The anatomy of a DQG certificate for the cyclopentadienyl radical (C₅H₅), (9e, 9o)

The model geometry is planar C2v, with these bond lengths in Å: C1–C2, C1–C5 1.42; C2–C3, C4–C5 1.37; C3–C4 1.46; C1–H1 1.08; C2–H2, C5–H5 1.07; C3–H3, C4–H4 1.07. Angles: C5–C1–C2 109°, H2–C2–C1 125°, H3–C3–C2 127°. H is the Coulomb Hamiltonian of 9 electrons in the 9 natural orbitals of a ²B₁ CASSCF/cc-pVDZ solution, with 13 inner orbitals (8 a₁, 5 b₂) kept full. This finite model is defined by its integrals in double precision, and its lower bounds say nothing about the continuum.

Orbitals (C2v labels; main atomic weights):
1 (a₁): σ(C2–H2, C5–H5); H2/H5 1s 43%, C2/C5 2p 37%
2 (b₂): σ(C2–H2, C5–H5); H2/H5 1s 45%, C2/C5 2p 41%
3 (b₁): π(C–C); C2/C5 2p 42%, C3/C4 2p 40%
4 (a₂): π(C2–C3, C4–C5); C2/C5 2p 65%, C3/C4 2p 34%
5 (b₁): π(C3–C4); C1 2p 51%, C3/C4 2p 44%
6 (a₂): π*(C–C); C3/C4 2p 65%, C2/C5 2p 34%
7 (b₁): π*(C–C); C2/C5 2p 55%, C1 2p 29%
8 (a₁): σ*(C2–H2, C5–H5); H2/H5 1s 54%, C2/C5 2p 21%
9 (b₂): σ*(C2–H2, C5–H5); H2/H5 1s 53%, C2/C5 2p 27%

The determinant Φ with occupations |222210000⟩ and unpaired spins up lies at −192.1902 hartree. E is H's lowest doublet eigenvalue, in millihartree (mEh) from there, and −E will be called the correlation energy. Which spin and symmetry blocks of the D, Q and G conditions carry the lower bound, and which squares hold its slack?

Energy bounds are rounded outwards (lower ones down, upper ones up). The gaps and percentages that follow come from the printed numbers, except the channels' shares in Φ and Ψ, which are rounded to add up to 100%.

⟨H⟩ is linear in the one- and two-electron density matrices (the moments), so its minimum under conditions that every state obeys is a lower bound, here certified in interval arithmetic. The minimizing moments are called the optimum. With annihilators a, occupations n = a†a and their total N, ⟨B†B⟩ ≥ 0 for any linear combination B of monomials aa (D), a†a† (Q) or a†a (G). For aaa (T1) or a†aa (T2), the three-electron terms cancel in ⟨B†B + BB†⟩ ≥ 0. T2′ is ⟨B†B + CC†⟩ ≥ 0, where C is of type a†aa and B adds single annihilators to it. The moments are averaged over the doublet (Φ's and Ψ's below, too), and obey the sum rules ⟨S²⟩ = 3/4 and ⟨X(N − 9)⟩ = 0 for X = 1 or a†a. So the 9 electrons form 12 singlet and 24 triplet pairs, as do the 9 holes. The singlet operators are P(p,q) = (a_p↑a_q↓ + a_q↑a_p↓)/√2, P(p,p) = a_p↑a_p↓ and C(p,q) = (a†_p↑a_q↑ + a†_p↓a_q↓)/√2, and the triplets are represented by R(p,q) = a_p↑a_q↑ and M(p,q) = a†_p↑a_q↓. Each condition thus splits into a singlet and a triplet channel, which are matrices with a row for each operator.

Full CI (2,220 ²B₁ functions) gives a state Ψ with the leading weights |222210000⟩ 0.884, |221210100⟩ 0.018, |222111000⟩ 0.015, |221111100⟩ 0.015, |221121000⟩ 0.011, |222010200⟩ 0.0093 and occupations 1.982, 1.982, 1.938, 1.898, 1.013, 0.078, 0.074, 0.018, 0.018. Another doublet lies only about 35 mEh higher, so an optimum may resemble a mixture of states more than Ψ. Ψ proves E ≤ −97.258 and is numerically exact, so a lower bound's gap to that is its own slack. DQG gives E ≥ −120.7 in 0.1 s, a gap of 23.442 mEh, or 24% of the correlation energy.

The multipliers found write H − L = Σ w B†B, with L the bound and w ≥ 0 in mEh, up to the sum rules and the spin average. So in Φ the squares add up to −L = 120.7 mEh. These are the largest, with the leading terms of each normalized B (all such details are uncertified).
block | terms of B that annihilate Φ | its other terms | w | ⟨B†B⟩ in Φ | product
G singlet A₁ | 0.55 C(3,5) − 0.53 C(5,7) − 0.30 C(4,6) + … | 0.27 C(5,5) − 0.18 C(7,5) + 0.17 C(5,3) − 0.14 C(2,2) + 0.12 C(3,3) + … | 359 | 0.039 | 14.0
G singlet A₁ | 0.70 C(2,9) − 0.68 C(1,8) + … | 0.07 C(9,2) − 0.07 C(8,1) + 0.05 C(6,4) + 0.04 C(5,5) − 0.04 C(7,3) + … | 909 | 0.015 | 13.6
G triplet A₁ | 0.73 M(3,7) − 0.45 M(4,6) − 0.27 M(1,1) + … | 0.15 M(5,5) + 0.10 M(6,4) − 0.08 M(7,3) − 0.06 M(7,5) − 0.03 M(5,3) + … | 308 | 0.031 | 9.55
G triplet B₂ | 0.69 M(3,6) − 0.38 M(4,7) − 0.33 M(1,2) + … | 0.11 M(5,4) + 0.11 M(7,4) − 0.08 M(6,3) + 0.06 M(6,5) − 0.03 M(8,2) + … | 322 | 0.028 | 9.02
That is 38% of the sum.

In Ψ they add up to the gap, and the bound would be exact if every B annihilated Ψ. These are the largest there.
block | terms of B that annihilate Φ | its other terms | w | ⟨B†B⟩ in Ψ | product
G singlet A₁ | 0.55 C(3,5) − 0.53 C(5,7) − 0.30 C(4,6) + … | 0.27 C(5,5) − 0.18 C(7,5) + 0.17 C(5,3) − 0.14 C(2,2) + 0.12 C(3,3) + … | 359 | 0.0050 | 1.80
D triplet A₁ | 0.68 R(4,6) − 0.54 R(5,7) − 0.45 R(3,7) + … | 0.05 R(3,5) | 99.3 | 0.014 | 1.39
G triplet A₁ | 0.73 M(3,7) − 0.45 M(4,6) − 0.27 M(1,1) + … | 0.15 M(5,5) + 0.10 M(6,4) − 0.08 M(7,3) − 0.06 M(7,5) − 0.03 M(5,3) + … | 308 | 0.0038 | 1.17
G singlet B₂ | 0.43 C(1,2) − 0.43 C(9,8) − 0.43 C(8,9) + … | −0.05 C(7,4) + 0.04 C(6,5) − 0.03 C(9,1) + 0.02 C(8,2) + 0.02 C(6,3) | 1567 | 0.00069 | 1.08
That is 23% of the sum.

Each channel's share of those two sums, over all its squares before rounding, and the bound without it:
channel | rows | in Φ | in Ψ | E ≥ without it | factor on the gap
D singlet | 45 | 13% | 14% | −128.2 | ×1.32
D triplet | 36 | < 1% | 13% | −122.9 | ×1.09
Q singlet | 45 | 13% | 13% | −131.9 | ×1.48
Q triplet | 36 | < 1% | < 1% | −120.7 | ×1.00
G singlet | 81 | 48% | 34% | −1037 | ×40.1
G triplet | 81 | 26% | 26% | −134.9 | ×1.61

Without the G singlet, the optimum violates G, for example on orbitals 1, 2 [σ(C2–H2, C5–H5)] and 8, 9 [σ*(C2–H2, C5–H5)]. Take B₁ = a†₈↓a₉↓ and B₂ = a†₁↑a₂↑.
rounded mean of | Ψ | optimum
B₁†B₁ = (1−n₈↓)n₉↓ = n₉↓ − n₈↓n₉↓ | 0.009 | 0.088
B₂†B₂ = (1−n₁↑)n₂↑ = n₂↑ − n₁↑n₂↑ | 0.009 | 0.021
B₁†B₂ = a†₉↓a₈↓a†₁↑a₂↑ = a†₁↑a†₉↓a₈↓a₂↑ | 0.004 | 0.355
In the last column the cross term's size exceeds the Cauchy–Schwarz limit √(0.088×0.021) = 0.043. For B = B₁ − B₂, ⟨B†B⟩ = 0.088 + 0.021 − 2×0.355 = −0.601, against 0.010 in Ψ.

Without the G triplet, the optimum violates G, for example on orbitals 1, 2 [σ(C2–H2, C5–H5)]. Take B₁ = a†₂↑a₁↓ and B₂ = a†₁↑a₂↓.
rounded mean of | Ψ | optimum
B₁†B₁ = n₁↓(1−n₂↑) = n₁↓ − n₁↓n₂↑ | 0.005 | 0.002
B₂†B₂ = (1−n₁↑)n₂↓ = n₂↓ − n₁↑n₂↓ | 0.005 | 0.002
B₁†B₂ = a†₁↓a₂↑a†₁↑a₂↓ = −a†₁↑a†₁↓a₂↓a₂↑ | −0.004 | −0.007
In the last column the cross term's size exceeds the Cauchy–Schwarz limit √(0.002×0.002) = 0.002. For B = B₁ + B₂, ⟨B†B⟩ = 0.002 + 0.002 − 2×0.007 = −0.010, against 0.002 in Ψ.

Without the Q singlet, the optimum violates Q, for example on orbital 5 [π(C3–C4)]. For B = a†₅↑a†₅↓, B†B = (1−n₅↑)(1−n₅↓) = 1 − n₅↑ − n₅↓ + n₅↑n₅↓ has the mean 0.005 in Ψ, but −0.054 in that optimum.

Without the D singlet, the optimum violates D, for example on orbitals 5 [π(C3–C4)] and 6 [π*(C–C)]. Take B₁ = a₅↓a₅↑ and B₂ = a₆↓a₆↑.
rounded mean of | Ψ | optimum
B₁†B₁ = n₅↑n₅↓ | 0.018 | 0.120
B₂†B₂ = n₆↑n₆↓ | 0.015 | 0.033
B₁†B₂ = a†₅↑a†₅↓a₆↓a₆↑ | −0.001 | −0.080
In the last column the cross term's size exceeds the Cauchy–Schwarz limit √(0.120×0.033) = 0.063. For B = B₁ + 2B₂, ⟨B†B⟩ = 0.120 + 4×0.033 − 4×0.080 = −0.068, against 0.074 in Ψ.

Without the D triplet, the optimum violates D, for example on orbitals 3 [π(C–C)], 4 [π(C2–C3, C4–C5)], 5 [π(C3–C4)] and 6, 7 [π*(C–C)]. Take B₁ = a₆↑a₃↑, B₂ = a₆↑a₅↑ and B₃ = a₇↑a₄↑.
rounded mean of | Ψ | optimum
B₁†B₁ = n₃↑n₆↑ | 0.0285 | 0.0243
B₂†B₂ = n₅↑n₆↑ | 0.0189 | 0.0139
B₃†B₃ = n₄↑n₇↑ | 0.0178 | 0.0127
B₁†B₂ = n₆↑a†₃↑a₅↑ | 0.0030 | 0.0095
B₁†B₃ = a†₃↑a†₆↑a₇↑a₄↑ | 0.0122 | 0.0126
B₂†B₃ = a†₅↑a†₆↑a₇↑a₄↑ | −0.0058 | −0.0103
For B = B₁ − B₂ − B₃, the last column gives ⟨B†B⟩ = 0.0243 + 0.0139 + 0.0127 − 2×0.0095 − 2×0.0126 − 2×0.0103 = −0.0139, against 0.0232 in Ψ.

Dropping a single symmetry block of G gives these lower bounds, and factors on the gap.
symmetry | rows | singlet | triplet
A₁ | 21 | −235.7 (×5.91) | −129.5 (×1.38)
A₂ | 20 | −123.1 (×1.10) | −120.7 (×1.00)
B₁ | 20 | −123.2 (×1.11) | −120.7 (×1.00)
B₂ | 20 | −801 (×30.0) | −132.0 (×1.48)

Adding three-index channels to DQG, one at a time:
added | rows | E ≥ | gap closed | seconds
T1 doublet | 240 | −104.79 | 68% | 0.3
T1 quartet | 84 | −116.63 | 17% | 0.2
T2′ doublet | 738 | −98.526 | 95% | 2.2
T2′ quartet | 324 | −108.13 | 54% | 0.4
all four | 1386 | −98.425 | 95% | 3.0